Conditions for an energy difference from 2-RDM bounds: 10 electrons in 8 orbitals of the molecule NC1=CNC1=O with its H7–N1–C2–C3 dihedral at 150°

The molecule C₃H₄N₂O (SMILES NC1=CNC1=O, with its heavy atoms numbered from the left), turned about its N1–C2 bond so that the dihedral H7–N1–C2–C3 is 150° (from 24°). Bond lengths in Å: N1–C2 1.37; C2–C3 1.34; C3–N4 1.47. We keep 10 electrons in 8 localized RHF/6-31G orbitals, and freeze the other 34. Filled in the mean field: 1 = σ(N1–C2), 2 = σ(C2–C3), 3 = σ(C3–N4), 4 = sp(N4), 5 = sp(N1). Empty: 6 = σ*(C3–N4), 7 = σ*(N1–C2), 8 = σ*(C2–C3).

H = Σ h_pq E_pq + ½ Σ (pq|rs)(E_pq E_rs − δ_qr E_ps), where E_pq = a_p†a_q + b_p†b_q, and a and b annihilate up and down electrons. Our bounds are for this finite model, defined by these rounded integrals, with h_pq = h_qp, (pq|rs) = (qp|rs) = (rs|pq) and all others zero. Repulsion integrals under 15 were replaced by their mean field. All energies are in millihartree.
h11 = −4364, h22 = −4383, h33 = −4157, h44 = −3400, h55 = −3350, h66 = −3254, h77 = −3275, h88 = −3121, h12 = −87, h13 = 37, h14 = −3, h15 = −80, h16 = −18, h17 = 47, h18 = −33, h23 = −176, h24 = 20, h25 = −31, h26 = −127, h27 = 3, h28 = −83, h34 = −121, h35 = 3, h36 = 33, h37 = −11, h38 = 88, h45 = 15, h46 = 84, h57 = −41, h58 = −41, h67 = −76, h68 = 39, h78 = 109
(11|11) = 772, (11|22) = 398, (11|33) = 220, (11|44) = 186, (11|55) = 540, (11|66) = 230, (11|77) = 712, (11|88) = 422, (22|22) = 757, (22|33) = 410, (22|44) = 275, (22|55) = 273, (22|66) = 446, (22|77) = 432, (22|88) = 680, (33|33) = 720, (33|44) = 515, (33|55) = 176, (33|66) = 658, (33|77) = 237, (33|88) = 412, (44|44) = 684, (44|55) = 152, (44|66) = 494, (44|77) = 198, (44|88) = 274, (55|55) = 659, (55|66) = 184, (55|77) = 530, (55|88) = 283, (66|66) = 656, (66|77) = 246, (66|88) = 448, (77|77) = 709, (77|88) = 455, (88|88) = 664
(15|15) = 46, (17|17) = 171, (18|18) = 17, (26|26) = 22, (27|27) = 20, (28|28) = 148, (34|34) = 37, (36|36) = 171, (38|38) = 15, (46|46) = 27, (57|57) = 28, (68|68) = 24, (78|78) = 26
(11|16) = 18, (11|17) = 39, (11|18) = −19, (11|27) = −29, (11|28) = 94, (11|36) = 25, (11|37) = 22, (11|38) = −16, (11|57) = 20, (22|17) = −94, (22|18) = 26, (22|27) = 23, (22|36) = 95, (22|38) = −28, (22|46) = −15, (22|58) = 23, (22|68) = −18, (33|17) = −36, (33|23) = 26, (33|26) = 38, (33|27) = 24, (33|28) = −72, (33|34) = 16, (33|36) = −45, (33|37) = −31, (33|46) = −27, (33|58) = 15, (33|68) = −23, (44|17) = −26, (44|26) = 25, (44|27) = 15, (44|28) = −20, (44|34) = 34, (44|36) = −137, (44|37) = −20, (44|68) = −17, (55|15) = 31, (55|17) = 127, (55|27) = −22, (55|28) = 40, (55|36) = 18, (55|37) = 18, (55|58) = −35, (66|17) = −38, (66|18) = 15, (66|23) = 20, (66|26) = 29, (66|27) = 23, (66|28) = −90, (66|37) = −26, (66|46) = −22, (66|58) = 16, (66|68) = −15, (77|16) = 15, (77|17) = 25, (77|18) = −15, (77|27) = −21, (77|28) = 105, (77|36) = 26, (77|37) = 22, (77|38) = −18, (77|57) = 16, (88|17) = −99, (88|18) = 16, (88|27) = 19, (88|36) = 98, (88|38) = −23, (88|46) = −15, (88|58) = 23
(15|57) = 27, (17|28) = −36, (17|58) = −21, (18|78) = −19, (23|26) = 16, (23|68) = −15, (26|68) = −20, (27|78) = 17, (28|36) = −39, (34|46) = −26, (38|68) = 17

Let Δ be the energy of the lowest doublet with 9 electrons less that of the lowest singlet with 10, which is an ionization energy within these orbitals. The difference of two lower bounds only estimates Δ. A rigorous window takes each lower bound against the other state's upper bound, so its width is the sum of the two gaps. Which conditions narrow it? The variational 2-RDM (two-electron reduced density matrix) lower bound, or bootstrap, is a semidefinite program. Its unknowns are the one- and two-body moments (expectation values), and it minimizes ⟨H⟩ under conditions that the true state meets. The moments that it finds, the minimizer, need not be those of any state. They can be taken real, and averaged over spin rotations. For an open shell, averaging over rotations makes the program smaller but the bound weaker. We start with the sum rules ⟨N⟩ = 10, ⟨E_pq N⟩ = 10⟨E_pq⟩ and ⟨S²⟩ = 0 for the singlet, or ⟨N⟩ = 9, ⟨E_pq N⟩ = 9⟨E_pq⟩ and ⟨S²⟩ = ¾ for the doublet, and with ⟨O†O⟩ ≥ 0 for every O that removes two electrons (the P condition), adds two (Q) or moves one (G). At each step we try further conditions, going on to larger ones, up to a limit, if none gains much. We shortlist them by their results, and from that list keep for both states the cheapest that narrows the window at least three quarters as much as the best. Where a cost differs between the states we give the larger.

For orbital 1, say, α1 = a1†a1, β1 = b1†b1, α1′ = 1 − α1, n1 = E11, m1 = 2 − n1, q1 = n1 − 1, S1 is its spin, and z1, s1 and d1 project on zero, single and double occupation. Numbers are computed in floating point unless they are called proved. Proved bounds are rounded outwards. Unproved energies and gains can be off by 1 in their last digit, as we round them so that they add up. Working uses the printed numbers, an expectation value given without working uses the unrounded moments, and a 0 may be a small number rounded.

The upper bounds come from trial states. Their main configurations are given as the number of electrons in each orbital, with their weights rounded down.
With 10 electrons, the lowest singlet eigenvector is at −23344.877, with 22222000 98.0%, 22022200 0.84%, 02222020 0.51%, 20222002 0.33%, 21122101 0.08%, 11222011 0.05%.
With 9 electrons, the lowest doublet eigenvector is at −22926.653, with 22221000 81.2%, 22212000 13.1%, 12221010 1.2%, 12222000 0.84%, 22021200 0.71%, 22122000 0.40%.
They put Δ at 418.224.

Step 1. P, Q and G leave gaps of 1.597 and 10.960. So the difference of the two lower bounds has an error of −9.363, and the window on Δ has width 12.557.

We look at the singlet. We show a few of the moments, rounded, in units of 10⁻⁴. We mostly pick ones that differ a lot from the trial state's, or that a test below depends on.
moment | meaning | trial state | minimizer
m1m3 | holes in σ(N1–C2) times holes in σ(C3–N4) | 2 | 75
m1n6 | holes in σ(N1–C2) times electrons in σ*(C3–N4) | 3 | 80
m2n8 | holes in σ(C2–C3) times electrons in σ*(C2–C3) | 150 | 171
n6n7 | electrons in σ*(C3–N4) times electrons in σ*(N1–C2) | 3 | 81
E62² | a pair from σ(C2–C3) to σ*(C3–N4) | −176 | −367
E63² | a pair from σ(C3–N4) to σ*(C3–N4) | −1836 | −1864
E86² | a pair from σ*(C3–N4) to σ*(C2–C3) | 20 | 45
Against the trial state, the minimizer changes the terms of H that move no electrons by +2.52. Among the others, it saves most on moving a pair from σ(C3–N4) to σ*(C3–N4) (−0.47), then a pair from σ(C2–C3) to σ*(C3–N4) (−0.42), then two electrons from σ(N1–C2) and sp(N1) to σ*(N1–C2) and σ*(C2–C3) (−0.38).
With K = n6 + n7 + n8 electrons excited, ⟨K(K − 1)⟩/⟨K⟩ would be 1 for double excitations alone. It is 1.02 in the trial state and 1.80 in the minimizer, whose excitations come in larger bunches.

To find the numbered tests, we scan thousands of simple inequalities at the minimizer, and pick a few that it breaks, favouring short ones with a large estimated gain.

Erdahl's T1 condition is ⟨O†O + OO†⟩ ≥ 0 for any sum O of products of three annihilators. The three-body terms cancel.
(1) This tests the amplitude for moving a pair from σ*(C3–N4) to σ*(C2–C3) with the T1 operators u = a2a8b8, v = a2a6b6 and w = a2a7b7, writing (u,v) for ⟨u†v + vu†⟩.
(u,u) = ⟨α2α8β8 + α2′α8′β8′⟩ = ⟨½ m2 + d8 − ½ m2n8⟩ = ½(93) + 39 − ½(171) = 0
(v,v) = ⟨α2α6β6 + α2′α6′β6′⟩ = ⟨½ m2 + d6 − ½ m2n6⟩ = ½(93) + 96 − ½(48) = 118.5
(w,w) = ⟨α2α7β7 + α2′α7′β7′⟩ = ⟨½ m2 + d7 − ½ m2n7⟩ = ½(93) + 59 − ½(54) = 78.5
(u,v) = ⟨a8†b8†b6a6⟩ = ⟨½ E86²⟩ = ½(45) = 22.5
(u,w) = ⟨a8†b8†b7a7⟩ = ⟨½ E87²⟩ = ½(38) = 19
(v,w) = ⟨a7†b7†b6a6⟩ = ⟨½ E76²⟩ = ½(5) = 2.5
For O = 6u − v − w, (O,O) = 36(0) + 118.5 + 78.5 − 12(22.5) − 12(19) + 2(2.5) = −296, which is impossible. The trial state gives 109. Mixing in 296/405 ≈ 73% of the trial state would repair it, so alone it can close at most that much of the gap.

We look at the doublet.
moment | meaning | trial state | minimizer
q5 | excess electrons in sp(N1) | 1503 | 2584
s5 | sp(N1) singly occupied | 8487 | 7386
m4n6 | holes in sp(N4) times electrons in σ*(C3–N4) | 69 | 295
S5·S7 | spin correlation of sp(N1) and σ*(N1–C2) | 24 | 49
E71² | a pair from σ(N1–C2) to σ*(N1–C2) | −1244 | −1504
Against the trial state, the minimizer changes the terms of H that move no electrons by +12.25. Among the others, it saves most on moving a pair from σ(N1–C2) to σ*(N1–C2) (−4.45), then an electron from σ(C3–N4) to sp(N4) (−4.11), then an electron from σ(C3–N4) to σ*(C3–N4) (−4.06).

(2) The spin of sp(N1) can couple to σ*(N1–C2) only while that holds one electron, and S5·S7 is −¾ in a singlet and ¼ in a triplet. So S5·S7 ≤ ¼ s7.
⟨¼ s7 − S5·S7⟩ = ¼(144) − 49 = −13, which is impossible. The trial state gives 21.2.

(3) An odd number of electrons in σ(C3–N4) and σ*(C3–N4) leaves a net spin. With Y = m3 + 2 m4 − n6 − 1 and T = S3 + S6, Y + 2Tz is odd, so its square is at least 1, and averaging over rotations gives 3Y² + 4T² ≥ 3.
⟨Y²⟩ = ⟨1 − m3 + 3 n6 + 2 z3 + 8 z4 + 2 d6 + 4 m3m4 − 2 m3n6 − 4 m4n6⟩ = 10000 − 420 + 3(303) + 2(99) + 8(17) + 2(122) + 4(94) − 2(482) − 4(295) = 9299
⟨T²⟩ = ⟨¾ s3 + ¾ s6 + 2 S3·S6⟩ = ¾(222) + ¾(59) + 2(−39) ≈ 133
⟨3Y² + 4T² − 3⟩ = 3(9299) + 4(133) − 30000 = −1571, which is impossible. The trial state gives 66.

T2 is like T1, but for products of a creator followed by two annihilators. Three sets in braces give the orbitals for each of O's three factors. Doublet or quartet limits O to that spin. We can ask that a few orbitals have a positive reduced density matrix, with only the electron numbers and spins that the other orbitals can complete. Its higher moments are new unknowns, shared with any other condition on those orbitals.
A condition's cost is its number of Lagrange multipliers: one for an equation or inequality, and r(r + 1)/2 for each spin block with r rows, which makes 6304 for P, Q and G. Its gain is the rise in the bound when we add it and solve again.
To search for good orbitals for a type of condition, we estimate the gains of many choices for one state, solve with up to three of the most promising, and list the best for that state. Other candidates may just take the orbitals of a numbered test. In all we solve with 13 conditions, and list 10.
condition | cost | singlet's gain | doublet's gain | error | width
(1) alone | 1 | 0.253 | 0.000 | −9.616 | 12.304
(3) alone | 1 | 0.000 | 1.137 | −8.226 | 11.420
(1) with any coefficients | 6 | 0.279 | 0.000 | −9.642 | 12.278
(2) for every choice of orbitals | 56 | 0.011 | 0.053 | −9.321 | 12.493
(3) for every choice of orbitals | 168 | 0.000 | 1.632 | −7.731 | 10.925
density matrices of {2,3,8}, {2,6,8} and {2,7,8} | 315 | 0.381 | 0.444 | −9.300 | 11.732
density matrices of {1,4,7}, {1,5,7}, {2,7,8} and {3,4,6} | 420 | 0.155 | 3.366 | −6.152 | 9.036
density matrix of {1,3,5,7} | 944 | 0.043 | 3.527 | −5.879 | 8.987
T1 on {6,7}{3,5,8}{1,3,4,6,8} | 1456 | 0.021 | 2.884 | −6.500 | 9.652
doublet T2 on {1,2,3,4,7}†{1,5}{1,3,7} | 1540 | 0.006 | 0.544 | −8.825 | 12.007
We keep the density matrices of {1,4,7}, {1,5,7}, {2,7,8} and {3,4,6}, and the gaps become 1.442 and 7.594.

Step 2. The doublet has the larger gap.
moment | meaning | trial state | minimizer
q5 | excess electrons in sp(N1) | 1503 | 2339
s5 | sp(N1) singly occupied | 8487 | 7630
m3n6 | holes in σ(C3–N4) times electrons in σ*(C3–N4) | 382 | 454
m4n6 | holes in sp(N4) times electrons in σ*(C3–N4) | 69 | 140
E63 | an electron from σ(C3–N4) to σ*(C3–N4) | 130 | −42

The negative eigenvalues of the whole T1 matrix, over spin orbitals, add up to −1519 in those units, with most weight on products of the orbitals 356 (7%), 157 (6%), 137 (6%) and 346 (6%). Those of T2 add up to −6684, led by 7†36 (3%), 6†17 (2%), 6†36 (2%) and 7†17 (2%).

(4) This tests the amplitude for moving an electron from σ(C3–N4) to σ*(N1–C2) with the T1 operators u = a3a4a6, v = a2a4a6 and w = a4a6a7.
(u,u) = ⟨α3α4α6 + α3′α4′α6′⟩ = ⟨½ n6 + ¼ m3m4 − ¼ m3n6 − ¼ m4n6 + ⅓ S3·S4 + ⅓ S3·S6 + ⅓ S4·S6⟩ = 0
(v,v) = ⟨α2α4α6 + α2′α4′α6′⟩ = ⟨½ n6 + ¼ m2m4 − ¼ m2n6 − ¼ m4n6 + ⅓ S2·S4 + ⅓ S2·S6 + ⅓ S4·S6⟩ = 95
(w,w) = ⟨α4α6α7 + α4′α6′α7′⟩ = ⟨½ m4 − ¼ m4n6 − ¼ m4n7 + ¼ n6n7 + ⅓ S4·S6 + ⅓ S4·S7 + ⅓ S6·S7⟩ = 1077
(u,v) = ⟨−a3†a2α4′ + a3†a2α6⟩ = ⟨−⅙ E32m4 + ⅙ E32n6 − ⅙ E34E42 − ⅙ E62E36⟩ = 19
(u,w) = ⟨−a7†a3α4′ + a7†a3α6⟩ = ⟨−⅙ E73m4 + ⅙ E73n6 − ⅙ E74E43 − ⅙ E63E76⟩ = 71
(v,w) = ⟨−a7†a2α4′ + a7†a2α6⟩ = ⟨−⅙ E72m4 + ⅙ E72n6 − ⅙ E74E42 − ⅙ E62E76⟩ = −41
For O = 16u − 3v − w, (O,O) = 256(0) + 9(95) + 1077 − 96(19) − 32(71) + 6(−41) = −2410, which is impossible. The trial state gives 951.

T2′ extends T2 by letting each of its two squares add its own single annihilators, on any of the same orbitals, to O. Braces limit O to some orbitals.
We solve with 15 conditions, and list 9.
condition | cost | singlet's gain | doublet's gain | error | width
(4) with any coefficients | 6 | 0.000 | 0.316 | −5.836 | 8.720
T1 on {4}{6}{2,3,7} | 27 | 0.000 | 0.355 | −5.797 | 8.681
T1 on {7}{1,2,3,5}{1,2,5,8} | 331 | 0.035 | 0.711 | −5.476 | 8.290
doublet T2 on {3,4,5,7}†{3,4}{3,6} | 406 | 0.000 | 0.239 | −5.913 | 8.797
T1 on {2,3,4,6,7} | 875 | 0.113 | 0.994 | −5.271 | 7.929
density matrix of {3,4,6,7} | 944 | 0.036 | 1.247 | −4.941 | 7.753
density matrices of {1,2,3,7} and {3,4,6,7} | 1888 | 0.192 | 1.954 | −4.390 | 6.890
T1 on {1,2,3,6,7,8} | 2695 | 0.611 | 1.559 | −5.204 | 6.866
T2′ on {1,5,7}†{1,5,7}{1,2,3,5,7} | 3079 | 0.020 | 1.668 | −4.504 | 7.348
We keep the density matrices of {1,2,3,7} and {3,4,6,7}, and the gaps become 1.250 and 5.640.

Step 3. The doublet has the larger gap.
moment | meaning | trial state | minimizer
q5 | excess electrons in sp(N1) | 1503 | 2101
s5 | sp(N1) singly occupied | 8487 | 7865
m3n6 | holes in σ(C3–N4) times electrons in σ*(C3–N4) | 382 | 437
E63 | an electron from σ(C3–N4) to σ*(C3–N4) | 130 | 6
E62E36 | electrons from σ(C2–C3) to σ*(C3–N4) and from σ*(C3–N4) to σ(C3–N4) | −40 | −86

(5) This tests the amplitude for moving an electron from σ(C2–C3) to σ(C3–N4) with the T1 operators u = a3b3a6, v = a2b3a6 and w = a4b4a6.
(u,u) = ⟨α3β3α6 + α3′β3′α6′⟩ = ⟨½ n6 + z3 − ½ m3n6⟩ = ½(276) + 90 − ½(437) = 9.5
(v,v) = ⟨α2β3α6 + α2′β3′α6′⟩ = ⟨½ n6 + ¼ m2m3 − ¼ m2n6 − ¼ m3n6 − ⅓ S2·S3 + ⅓ S2·S6 − ⅓ S3·S6⟩ = ½(276) + ¼(61) − ¼(100) − ¼(437) − ⅓(0) + ⅓(−11) − ⅓(−49) ≈ 32
(w,w) = ⟨α4β4α6 + α4′β4′α6′⟩ = ⟨½ n6 + z4 − ½ m4n6⟩ = ½(276) + 9 − ½(120) = 87
(u,v) = ⟨−a3†a2β3′ + a3†a2α6⟩ = ⟨−½ m3E32 + ⅙ E32n6 − ⅙ E62E36⟩ = −½(9) + ⅙(62) − ⅙(−86) ≈ 20.2
(u,w) = ⟨a4†b4†b3a3⟩ = ⟨½ E43²⟩ = ½(47) = 23.5
(v,w) = ⟨a4†b4†b3a2⟩ = ⟨½ E42E43⟩ = ½(−3) = −1.5
For O = 4u − 2v − w, (O,O) = 16(9.5) + 4(32) + 87 − 16(20.2) − 8(23.5) + 4(−1.5) ≈ −150, which is impossible. The trial state gives 104. So alone it can close at most 150/254 ≈ 59% of the gap.

We solve with 13 conditions, and list 9.
condition | cost | singlet's gain | doublet's gain | error | width
(5) alone | 1 | 0.000 | 0.072 | −4.318 | 6.818
(5) with any coefficients | 6 | 0.000 | 0.080 | −4.310 | 6.810
density matrices of {2,3,6}, {2,5,8}, {2,6,8} and {3,5,6} | 420 | 0.319 | 0.649 | −4.060 | 5.922
density matrix of {2,3,4,6} | 944 | 0.257 | 0.955 | −3.692 | 5.678
T2 on {2,3,6,8} | 2380 | 0.353 | 0.273 | −4.470 | 6.264
doublet T2 on {2,3,5,6,8}†{6,8}{2,3,4,6} | 2850 | 0.293 | 0.379 | −4.304 | 6.218
T1 on {1,2,3,5,6,7,8} | 6958 | 0.693 | 1.975 | −3.108 | 4.222
T1 on {2,3,8}{1,2,3,5,6,8}{3,4,5,6,7,8} | 7274 | 0.513 | 1.579 | −3.324 | 4.798
T2′ on {2,3,5,6,8}†{2,3,6,8}{2,5,6,8} | 9150 | 0.520 | 0.814 | −4.096 | 5.556
We keep T1 on {1,2,3,5,6,7,8}, and the gaps become 0.557 and 3.665.

Step 4. The doublet has the larger gap.
moment | meaning | trial state | minimizer
q5 | excess electrons in sp(N1) | 1503 | 1967
s5 | sp(N1) singly occupied | 8487 | 8015
m3n6 | holes in σ(C3–N4) times electrons in σ*(C3–N4) | 382 | 417
m4n6 | holes in sp(N4) times electrons in σ*(C3–N4) | 69 | 118
E63 | an electron from σ(C3–N4) to σ*(C3–N4) | 130 | 33

(6) This tests the amplitude for moving an electron from σ(C2–C3) to σ(C3–N4) with the T1 operators u = a3a4a6, v = a2a4a6 and w = a3a6a7.
(u,u) = ⟨α3α4α6 + α3′α4′α6′⟩ = ⟨½ n6 + ¼ m3m4 − ¼ m3n6 − ¼ m4n6 + ⅓ S3·S4 + ⅓ S3·S6 + ⅓ S4·S6⟩ = 2
(v,v) = ⟨α2α4α6 + α2′α4′α6′⟩ = ⟨½ n6 + ¼ m2m4 − ¼ m2n6 − ¼ m4n6 + ⅓ S2·S4 + ⅓ S2·S6 + ⅓ S4·S6⟩ = 97
(w,w) = ⟨α3α6α7 + α3′α6′α7′⟩ = ⟨½ m3 − ¼ m3n6 − ¼ m3n7 + ¼ n6n7 + ⅓ S3·S6 + ⅓ S3·S7 + ⅓ S6·S7⟩ = 34
(u,v) = ⟨−a3†a2α4′ + a3†a2α6⟩ = ⟨−⅙ E32m4 + ⅙ E32n6 − ⅙ E34E42 − ⅙ E62E36⟩ = 21
(u,w) = ⟨a7†a4α3′ − a7†a4α6⟩ = ⟨⅙ E74m3 − ⅙ E74n6 + ⅙ E73E34 + ⅙ E64E76⟩ = −5
(v,w) = ⟨−a3†a7†a4a2⟩ = ⟨−⅙ E32E74 + ⅙ E72E34⟩ = 4
For O = 7u − v + w, (O,O) = 49(2) + 97 + 34 − 14(21) + 14(−5) − 2(4) = −143, which is impossible. The trial state gives 98.

We solve with 7 conditions, and list 6.
condition | cost | singlet's gain | doublet's gain | error | width
(6) with any coefficients | 6 | 0.000 | 0.053 | −3.055 | 4.169
T1 on {6}{2,3}{4,7} | 46 | 0.000 | 0.053 | −3.055 | 4.169
density matrices of {1,2,4}, {1,2,5}, {1,2,6} and {2,4,8} | 420 | 0.015 | 0.024 | −3.099 | 4.183
T1 on {3,6}{1,2,3,4,5}{2,3,4,5,6} | 1312 | 0.017 | 0.244 | −2.881 | 3.961
T1 on {2,3,4,5,6,7,8} | 6958 | 0.075 | 0.571 | −2.612 | 3.576
T2 on {2,3,4,6,7} | 9150 | 0.011 | 0.220 | −2.899 | 3.991
We keep T1 on {2,3,4,5,6,7,8}, and the gaps become 0.482 and 3.094.

In one more step we find no promising test that differs much from the earlier ones. We solve with 6 conditions, but the one that we would keep narrows the window by only 13%. We stop without it.

For comparison, P, Q and G would leave 0.500 and 3.372 with all of T1 at a cost of 15792, or 0.015 and 0.643 with all of T2′ at a cost of 164856.

For the member of the multiplet with Sz = S, which S₊ annihilates, instead of the average over rotations, P, Q and G alone would cost 18200 and leave an energy gap of 7.327 for the doublet.

For the conditions that we kept, the Lagrange multipliers write H as a constant plus terms with nonnegative expectation values (a sum-of-squares certificate, too long to print). Rounding them and the trial states, checking in exact arithmetic and rounding the result outwards proves −23345.360 ≤ E(singlet) ≤ −23344.876 and −22929.749 ≤ E(doublet) ≤ −22926.653.
So 415.127 ≤ Δ ≤ 418.707.